A few dressed operators in place of all of T1 and T2: 5 electrons in 5 orbitals of the radical cation of biacetyl with its C5–H12 bond stretched to 1.25 Å

C₄H₆O₂⁺, the radical cation of biacetyl (SMILES CC(=O)C(C)=O, with its heavy atoms numbered from the left), with its C5–H12 bond stretched from 1.09 to 1.25 Å. Bond lengths in Å: C2–O3, C4–O6 1.17; C2–C4 1.73. We keep 5 electrons in 5 delocalized ROHF/6-31G orbitals of the doublet, named by their main parts, and freeze the other 40. Filled in the mean field: 1 = π(C4–O6) − σ(C5–H12), 2 = π(C4–O6) + σ(C5–H12). Half filled: 3 = sp(C2) − p(O3) + sp(C4) + p(O6). Empty: 4 = π*(C4–O6), 5 = σ*(C5–H12).

H = Σ h_pq E_pq + ½ Σ (pq|rs)(E_pq E_rs − δ_qr E_ps), where E_pq = a_p†a_q + b_p†b_q, and a and b annihilate up and down electrons. Our bounds are for this finite model, defined by these rounded integrals, with h_pq = h_qp, (pq|rs) = (qp|rs) = (rs|pq) and all others zero. Repulsion integrals under 4 were replaced by their mean field. All energies are in millihartree.
h11 = −2160, h22 = −2118, h33 = −1758, h44 = −1789, h55 = −1395, h12 = −60, h13 = −6, h14 = −6, h15 = 60, h23 = −1, h24 = 43, h25 = −49, h35 = −1, h45 = −55
(11|11) = 408, (11|22) = 404, (11|33) = 278, (11|44) = 384, (11|55) = 417, (22|22) = 422, (22|33) = 289, (22|44) = 401, (22|55) = 378, (33|33) = 375, (33|44) = 346, (33|55) = 219, (44|44) = 533, (44|55) = 280, (55|55) = 587
(12|12) = 200, (13|13) = 5, (14|14) = 79, (15|15) = 82, (23|23) = 6, (24|24) = 92, (25|25) = 75, (34|34) = 10, (45|45) = 34
(11|12) = −28, (11|13) = 4, (11|14) = −9, (11|15) = −18, (11|25) = 13, (22|12) = 22, (22|13) = 4, (22|14) = −38, (22|15) = −14, (22|24) = −41, (22|45) = 7, (33|12) = 65, (33|14) = 8, (33|15) = −14, (33|24) = −21, (33|25) = 17, (33|34) = 4, (33|45) = 32, (44|12) = 121, (44|14) = 33, (44|15) = −8, (44|24) = −16, (44|25) = 24, (44|45) = 63, (55|12) = −181, (55|13) = 4, (55|23) = −7, (55|24) = 60, (55|25) = −4, (55|45) = −65
(12|14) = −18, (12|15) = −5, (12|23) = 6, (12|24) = −81, (12|45) = 66, (14|15) = −8, (14|24) = 67, (14|25) = 35, (14|45) = 16, (15|24) = 24, (15|25) = −72, (15|45) = −17, (24|45) = −14, (25|45) = 23

Can we bound the energy E of the lowest doublet to within 0.3 with a few well-chosen sums of cubic operators? The variational 2-RDM (two-electron reduced density matrix) lower bound, or bootstrap, is a semidefinite program. Its unknowns are the one- and two-body moments (expectation values), and it minimizes ⟨H⟩ under conditions that the true state meets. The moments that it finds, the minimizer, need not be those of any state. They can be taken real, and averaged over spin rotations. For an open shell, averaging over rotations makes the program smaller but the bound weaker. We start with the sum rules ⟨N⟩ = 5, ⟨E_pq N⟩ = 5⟨E_pq⟩ and ⟨S²⟩ = ¾, and with ⟨O†O⟩ ≥ 0 for every O that removes two electrons (the P condition), adds two (Q) or moves one (G). The three-index conditions T1 and T2 are large, so we impose them only on a few chosen operators, such as eigenvectors of their matrices at the current minimizer. Each can give a separate inequality, or a row of a small matrix, which covers their combinations too. At each step we try further conditions, shortlist them by their results, and from that list keep the cheapest that meets the target, or else the cheapest that gains at least nine tenths as much as the best.

For orbital 1, say, α1 = a1†a1, β1 = b1†b1, α1′ = 1 − α1, n1 = E11, m1 = 2 − n1, q1 = n1 − 1, S1 is its spin, and z1, s1 and d1 project on zero, single and double occupation. A configuration lists the number of electrons in each orbital. The upper bound comes from a truncated configuration-interaction (CI) trial state, here CI in the configurations 22100, 11120, 20120, 02120, 11102, 02102, 11111, 20102, 21110, 12110, 00122 and 12101, at −7190.605. Its main configurations, with their weights rounded down, are 22100 95.6%, 11120 1.1%, 20120 0.98%, 02120 0.56%, 11102 0.52%, 02102 0.32%. We build several such states with the help of full CI, which is affordable here, and pick one with a small error. Full CI also guides the search, by showing how much is left to gain. Numbers are computed in floating point unless they are called proved. Proved bounds are rounded outwards. Unproved energies and gains can be off by 1 in their last digit, as we round them so that they add up. Working uses the printed numbers, an expectation value given without working uses the unrounded moments, and a 0 may be a small number rounded.

Step 1. P, Q and G give −7191.777, which leaves a gap of 1.172. We show a few of the moments, rounded, in units of 10⁻⁴. We mostly pick ones that differ a lot from the trial state's, or that a test below depends on.
moment | meaning | trial state | minimizer
d5 | σ*(C5–H12) doubly occupied | 118 | 125
S1·S2 | spin correlation of orbital 1 and orbital 2 | −142 | −99
S2·S3 | spin correlation of orbital 2 and orbital 3 | 0 | 101
S3·S4 | spin correlation of orbital 3 and π*(C4–O6) | 0 | 117
S3·S5 | spin correlation of orbital 3 and σ*(C5–H12) | 0 | −200
E41² | a pair from orbital 1 to π*(C4–O6) | −1491 | −1661
E42² | a pair from orbital 2 to π*(C4–O6) | −1959 | −2135
Against the trial state, the minimizer changes the terms of H that move no electrons by +0.03. Among the others, it saves most on moving a pair from orbital 2 to π*(C4–O6) (−1.62), then a pair from orbital 1 to π*(C4–O6) (−1.34), then a pair from orbital 1 to σ*(C5–H12) (−0.99).

Erdahl's T1 condition is ⟨O†O + OO†⟩ ≥ 0 for any sum O of products of three annihilators. The three-body terms cancel. T2 is like T1, but for products of a creator followed by two annihilators.
We count one eigenvector for each spin multiplet, and mark the quartets with a star. T1's lowest eigenvalues are −123, −96, −51*, −35, −33, −27. T2's lowest eigenvalues are −154, −122, −122*, −99, −93, −76. The lowest eigenvector of T2 begins 0.80 a4†b4a3 − 0.41 a4†a4b3 + 0.39 b4†b4b3 − 0.09 a5†a4b3 + 0.08 b4†b5b3. These terms carry 97% of its weight, and on their own give ⟨O†O + OO†⟩ = −131.

To find the numbered tests, we scan thousands of simple three-index inequalities at the minimizer, and pick a few that it breaks, favouring short ones with a large estimated gain.

(1) This tests a diagonal element of T2 on orbital 3 and σ*(C5–H12), with u = b5†a3a5, writing (u,v) for ⟨u†v + vu†⟩.
(u,u) = ⟨α3α5β5′ + α3′α5′β5⟩ = ⟨½ n5 − d5 + ⅔ S3·S5⟩ = ½(277) − 125 + ⅔(−200) ≈ −120, which is impossible. The trial state gives 14.7.

T2′ extends T2 by letting each of its two squares add its own single annihilators, on any of the same orbitals, to O. Three sets in braces give the orbitals for each of O's three factors. Eigenvectors halfway to the trial state are taken at the mean of its moments and the minimizer's.
A condition's cost is its number of Lagrange multipliers: one for an equation or inequality, and r(r + 1)/2 for each spin block with r rows, which makes 1000 for P, Q and G. Its gain is the rise in the bound when we add it and solve again.
To search for good orbitals for a type of condition, we estimate the gains of many choices, solve with up to three of the most promising, and list the best. Other candidates may just take the orbitals of a numbered test. In all we solve with 12 conditions, and list 11.
condition | cost | gain
lowest T1 eigenvector | 1 | 0.164
(1) alone | 1 | 0.156
4 lowest T1 eigenvectors as separate inequalities | 4 | 0.208
4 lowest T2 eigenvectors as separate inequalities | 4 | 0.228
4 lowest T1 eigenvectors as one matrix | 7 | 0.256
4 lowest T1 eigenvectors halfway to the trial state as one matrix | 7 | 0.355
4 lowest T2 eigenvectors as one matrix | 7 | 0.228
4 lowest T2 eigenvectors halfway to the trial state as one matrix | 7 | 0.240
T1 on {3}{1,2}{3,4} | 24 | 0.362
8 lowest T2 eigenvectors as one matrix | 29 | 0.438
T2′ on the commutators [H, a_p] | 120 | 0.000
We keep the 8 lowest T2 eigenvectors as one matrix, and the gap falls to 0.734.

Step 2.
moment | meaning | trial state | minimizer
z1 | orbital 1 empty | 92 | 115
S1·S3 | spin correlation of orbital 1 and orbital 3 | 0 | −19
S1·S5 | spin correlation of orbital 1 and σ*(C5–H12) | 5 | 10
S3·S4 | spin correlation of orbital 3 and π*(C4–O6) | 0 | 27
E42² | a pair from orbital 2 to π*(C4–O6) | −1959 | −2099

T1's lowest eigenvalues are −44, −27, −16, −15, −13, −9.3. T2's lowest eigenvalues are −61, −48, −36, −32, −28, −25. The lowest eigenvector of T2 begins 0.73 a4†b4a3 + 0.37 b4†b4b3 − 0.36 a4†a4b3 + 0.17 a4†b3a3 + 0.17 a5†b4a3. These terms carry 86% of its weight, and on their own give ⟨O†O + OO†⟩ = −13.

(2) This tests the amplitude for moving an electron from orbital 2 to π*(C4–O6) with the T2 operators u = b1†a1a2, v = b5†a2a5 and w = b1†a1a4.
(u,u) = ⟨α1β1′α2 + α1′β1α2′⟩ = ⟨½ m1 − z1 + ⅔ S1·S2⟩ = ½(389) − 115 + ⅔(−118) ≈ 0.8
(v,v) = ⟨α2α5β5′ + α2′α5′β5⟩ = ⟨½ n5 − d5 + ⅔ S2·S5⟩ = ½(275) − 124 + ⅔(−13) ≈ 4.8
(w,w) = ⟨α1β1′α4 + α1′β1α4′⟩ = ⟨½ m1 − z1 + ⅔ S1·S4⟩ = ½(389) − 115 + ⅔(−17) ≈ 68
(u,v) = ⟨a1†b5†b1a5⟩ = ⟨−⅔ S1·S5⟩ = −⅔(10) ≈ −6.7
(u,w) = ⟨−a4†a2α1′ + a4†a2β1′⟩ = ⟨⅙ E42m1 − ⅓ E41E12⟩ = ⅙(−15) − ⅓(37) ≈ −14.8
(v,w) = 0
For O = 5u + 3v + w, (O,O) = 25(0.8) + 9(4.8) + 68 + 30(−6.7) + 10(−14.8) + 6(0) ≈ −218, which is impossible. The trial state gives 54.

We solve with 11 conditions, and list 10.
condition | cost | gain
lowest T1 eigenvector | 1 | 0.010
lowest T2 eigenvector | 1 | 0.009
4 lowest T1 eigenvectors as separate inequalities | 4 | 0.029
4 lowest T2 eigenvectors as separate inequalities | 4 | 0.015
(2) with any coefficients | 6 | 0.027
4 lowest T1 eigenvectors as one matrix | 10 | 0.057
4 lowest T2 eigenvectors as one matrix | 10 | 0.016
T2 on {1,2,4}†{1}{5} | 27 | 0.020
8 lowest T1 eigenvectors as one matrix | 29 | 0.115
4 lowest T2 eigenvectors in one matrix with those kept | 67 | 0.045
We keep the 8 lowest T1 eigenvectors as one matrix, and the gap falls to 0.619.

Step 3.
moment | meaning | trial state | minimizer
q3n5 | excess electrons in orbital 3 times electrons in σ*(C5–H12) | 0 | 24
S3·S4 | spin correlation of orbital 3 and π*(C4–O6) | 0 | 13
S3·S5 | spin correlation of orbital 3 and σ*(C5–H12) | 0 | −18
E42² | a pair from orbital 2 to π*(C4–O6) | −1959 | −2061
E13E53 | electrons from orbital 3 to orbital 1 and from orbital 3 to σ*(C5–H12) | 0 | −8

T1's lowest eigenvalues are −18, −15, −13, −12, −8.9, −6.8*. T2's lowest eigenvalues are −22, −21, −20, −19, −17, −15. The lowest eigenvector of T2 begins 0.64 a5†b3a3 − 0.21 a5†a5b1 + 0.21 b3†b3b1 + 0.21 a3†a3b1 − 0.16 a1†a3b2. These terms carry 57% of its weight, and on their own give ⟨O†O + OO†⟩ = 430, so the small terms are what makes it negative.

(3) This tests the amplitude for moving two electrons from orbital 3 to orbital 1 and σ*(C5–H12) with the T2′ operators u = E53a3 and v = q3a1.
(u,u) = ⟨½ + ½ q3 − ½ s3 − ½ q3n5⟩ = 5000 + ½(1) − ½(9998) − ½(24) = −10.5, which is already impossible
(v,v) = ⟨1 − s3⟩ = 10000 − 9998 = 2
(u,v) = ⟨−E13E53⟩ = 8
For O = 2u − v, (O,O) = 4(−10.5) + 2 − 4(8) = −72, which is impossible. The trial state gives 0.

condition | cost | gain
(3) with any coefficients | 3 | 0.022
4 lowest T1 eigenvectors as separate inequalities | 4 | 0.046
4 lowest T2 eigenvectors as separate inequalities | 4 | 0.032
4 lowest T1 eigenvectors as one matrix | 10 | 0.052
4 lowest T1 eigenvectors halfway to the trial state as one matrix | 10 | 0.056
4 lowest T2 eigenvectors as one matrix | 10 | 0.038
T1 on {1}{3,4}{3,5} | 34 | 0.035
8 lowest T2 eigenvectors as one matrix | 36 | 0.052
4 lowest T1 eigenvectors in one matrix with those kept | 67 | 0.075
4 lowest T2 eigenvectors in one matrix with those kept | 67 | 0.070
T2′ on the commutators [H, a_p] | 120 | 0.000
We keep the 4 lowest T1 eigenvectors in one matrix with those kept, and the gap falls to 0.544.

Step 4.
moment | meaning | trial state | minimizer
q3n4 | excess electrons in orbital 3 times electrons in π*(C4–O6) | 0 | 12
S2·S3 | spin correlation of orbital 2 and orbital 3 | 0 | 14
S3·S5 | spin correlation of orbital 3 and σ*(C5–H12) | 0 | −14
E41² | a pair from orbital 1 to π*(C4–O6) | −1491 | −1574
E42² | a pair from orbital 2 to π*(C4–O6) | −1959 | −2026
Against the trial state, the minimizer changes the terms of H that move no electrons by +1.11. Among the others, it saves most on moving a pair from orbital 1 to π*(C4–O6) (−0.66), then a pair from orbital 2 to π*(C4–O6) (−0.62), then two electrons from orbitals 1 and 2 to σ*(C5–H12) (−0.60).

T1's lowest eigenvalues are −11, −9.8, −9.5, −5.7*, −5.4, −3.4. T2's lowest eigenvalues are −15, −14, −13, −13, −10, −9.5. The lowest eigenvector of T2 begins 0.22 b3†b5b1 + 0.21 b3†b4b2 + 0.21 a2†a3b1 + 0.20 b2†b3b1 + 0.18 a1†a3b2. These terms carry 21% of its weight, and on their own give ⟨O†O + OO†⟩ = 13.

(4) This tests a diagonal element of T2 on orbital 3 and π*(C4–O6), with u = b4†a3b3.
(u,u) = ⟨α3β3β4′ + α3′β3′β4⟩ = ⟨½ + ½ q3 − ½ s3 − ½ q3n4⟩ = 5000 + ½(0) − ½(9999) − ½(12) = −5.5, which is impossible. The trial state gives 0.

condition | cost | gain
lowest T2 eigenvector | 1 | 0.016
(4) alone | 1 | 0.025
4 lowest T1 eigenvectors as separate inequalities | 4 | 0.026
4 lowest T2 eigenvectors as separate inequalities | 4 | 0.022
4 lowest T1 eigenvectors as one matrix | 7 | 0.028
4 lowest T1 eigenvectors halfway to the trial state as one matrix | 7 | 0.037
4 lowest T2 eigenvectors as one matrix | 10 | 0.027
T1 on {4}{1,2}{2,5} | 34 | 0.070
4 lowest T2 eigenvectors in one matrix with those kept | 67 | 0.046
4 lowest T1 eigenvectors in one matrix with those kept | 108 | 0.057
We keep T1 on {4}{1,2}{2,5}, and the gap falls to 0.474.

Step 5.
moment | meaning | trial state | minimizer
S3·S4 | spin correlation of orbital 3 and π*(C4–O6) | 0 | 13
S3·S5 | spin correlation of orbital 3 and σ*(C5–H12) | 0 | −14
E41² | a pair from orbital 1 to π*(C4–O6) | −1491 | −1567
E23E53 | electrons from orbital 3 to orbital 2 and from orbital 3 to σ*(C5–H12) | 0 | 2
E43E53 | electrons from orbital 3 to π*(C4–O6) and from orbital 3 to σ*(C5–H12) | 0 | 4

T1's lowest eigenvalues are −13, −7.7, −7.0, −4.7, −4.2*, −4.0. T2's lowest eigenvalues are −16, −15, −14, −11, −11, −9.7. The lowest eigenvector of T2 begins 0.43 a5†b5a3 − 0.28 a5†b3a3 − 0.22 a5†a5b3 + 0.21 b5†b5b3 + 0.20 a5†b5a1. These terms carry 40% of its weight, and on their own give ⟨O†O + OO†⟩ = 7.

(5) This tests the amplitude for moving two electrons from orbital 3 to π*(C4–O6) and σ*(C5–H12) with the T2′ operators u = E23a3, v = E43a3 and w = q3a5.
(u,u) = ⟨½ − ½ q3 − ½ s3 + ½ m2q3⟩ = 5000 − ½(1) − ½(9998) + ½(−3) = −1, which is already impossible
(v,v) = ⟨½ + ½ q3 − ½ s3 − ½ q3n4⟩ = 5000 + ½(1) − ½(9998) − ½(0) = 1.5
(w,w) = ⟨1 − s3⟩ = 10000 − 9998 = 2
(u,v) = ⟨−½ E42q3⟩ = −½(1) = −0.5
(u,w) = ⟨−E23E53⟩ = −2
(v,w) = ⟨−E43E53⟩ = −4
For O = u + v + w, (O,O) = −1 + 1.5 + 2 + 2(−0.5) + 2(−2) + 2(−4) = −10.5, which is impossible. The trial state gives 0.

condition | cost | gain
4 lowest T1 eigenvectors as separate inequalities | 4 | 0.015
4 lowest T2 eigenvectors as separate inequalities | 4 | 0.017
(5) with any coefficients | 6 | 0.009
4 lowest T1 eigenvectors as one matrix | 10 | 0.028
4 lowest T2 eigenvectors as one matrix | 10 | 0.020
4 lowest T2 eigenvectors halfway to the trial state as one matrix | 10 | 0.027
8 lowest T1 eigenvectors as one matrix | 29 | 0.043
T1 on {2}{1,5}{1,2,4} | 51 | 0.024
4 lowest T2 eigenvectors in one matrix with those kept | 67 | 0.025
4 lowest T1 eigenvectors in one matrix with those kept | 121 | 0.045
We keep the 8 lowest T1 eigenvectors as one matrix, and the gap falls to 0.431.

Step 6. The unit is now 10⁻⁵.
moment | meaning | trial state | minimizer
m2q3 | holes in orbital 2 times excess electrons in orbital 3 | 0 | −34
S1·S3 | spin correlation of orbital 1 and orbital 3 | −2 | −176
S2·S3 | spin correlation of orbital 2 and orbital 3 | 0 | 207
E42² | a pair from orbital 2 to π*(C4–O6) | −19593 | −20166
E32n5 | an electron from orbital 2 to orbital 3, times electrons in σ*(C5–H12) | 0 | 287

T1's lowest eigenvalues are −82, −55, −38, −34, −28, −26*. T2's lowest eigenvalues are −119, −109, −96, −90, −65, −59. The lowest eigenvector of T2 begins 0.37 b3†b4b2 + 0.23 b3†b4b1 − 0.20 a2†a3b2 + 0.20 a3†a4b2 + 0.17 b4†b4b2. These terms carry 30% of its weight, and on their own give ⟨O†O + OO†⟩ = 172.

(6) This tests the amplitude for moving an electron from orbital 2 to orbital 3 with the T2 operators u = b2†a3b3 and v = α5a3.
(u,u) = ⟨β2′α3β3 + β2α3′β3′⟩ = ⟨½ − ½ q3 − ½ s3 + ½ m2q3⟩ = 50000 − ½(2) − ½(99993) + ½(−34) = −14.5, which is already impossible
(v,v) = ⟨α3α5 + α3′α5⟩ = ⟨½ n5⟩ = ½(2706) = 1353
(u,v) = ⟨−b3†b2α5⟩ = ⟨−⅓ E32n5 − ⅙ E52E35⟩ = −⅓(287) − ⅙(−111) ≈ −77
For O = 18u + v, (O,O) = 324(−14.5) + 1353 + 36(−77) = −6117, which is impossible. The trial state gives 1325. Mixing in 6117/7442 ≈ 82% of the trial state would repair it, so alone it can close at most that much of the gap.

We solve with 12 conditions, and list 10.
condition | cost | gain
lowest T2 eigenvector | 1 | 0.012
(6) alone | 1 | 0.005
4 lowest T1 eigenvectors as separate inequalities | 4 | 0.013
4 lowest T2 eigenvectors as separate inequalities | 4 | 0.014
4 lowest T1 eigenvectors as one matrix | 10 | 0.023
4 lowest T1 eigenvectors halfway to the trial state as one matrix | 10 | 0.026
4 lowest T2 eigenvectors as one matrix | 10 | 0.015
T1 on {1}{5}{1,2,4} | 18 | 0.005
4 lowest T2 eigenvectors in one matrix with those kept | 67 | 0.019
4 lowest T1 eigenvectors in one matrix with those kept | 256 | 0.093
We keep the 4 lowest T1 eigenvectors in one matrix with those kept, and the gap falls to 0.338.

We stop here, at our limit of six steps.

These six additions cost 444, and fall short of the target. Leaving out each addition in turn would lose 0.000, 0.000, 0.000, 0.006, 0.000 and 0.093. For comparison, P, Q and G would leave 0.265 with all of T1 at a cost of 875, or 0.217 with all of T2′ at a cost of 10455.

For the member of the multiplet with Sz = S, which S₊ annihilates, instead of the average over rotations, P, Q and G alone would cost 2795 and leave an energy gap of 0.644.

For the conditions that we kept, the Lagrange multipliers write H as a constant plus terms with nonnegative expectation values (a sum-of-squares certificate, too long to print). Rounding them and the trial state, checking in exact arithmetic and rounding the result outwards proves −7190.944 ≤ E ≤ −7190.604.
Evaluating the certificate in the trial state shows where the remaining gap is, rounded so as to add up: 0.074 in P, 0.042 in Q, 0.135 in G, 0.010 in T1 on {4}{1,2}{2,5} and 0.077 in step 6's addition. The other conditions have under 0.001 each. Full CI gives −7190.820, so 0.215 of the gap is the trial state's own error.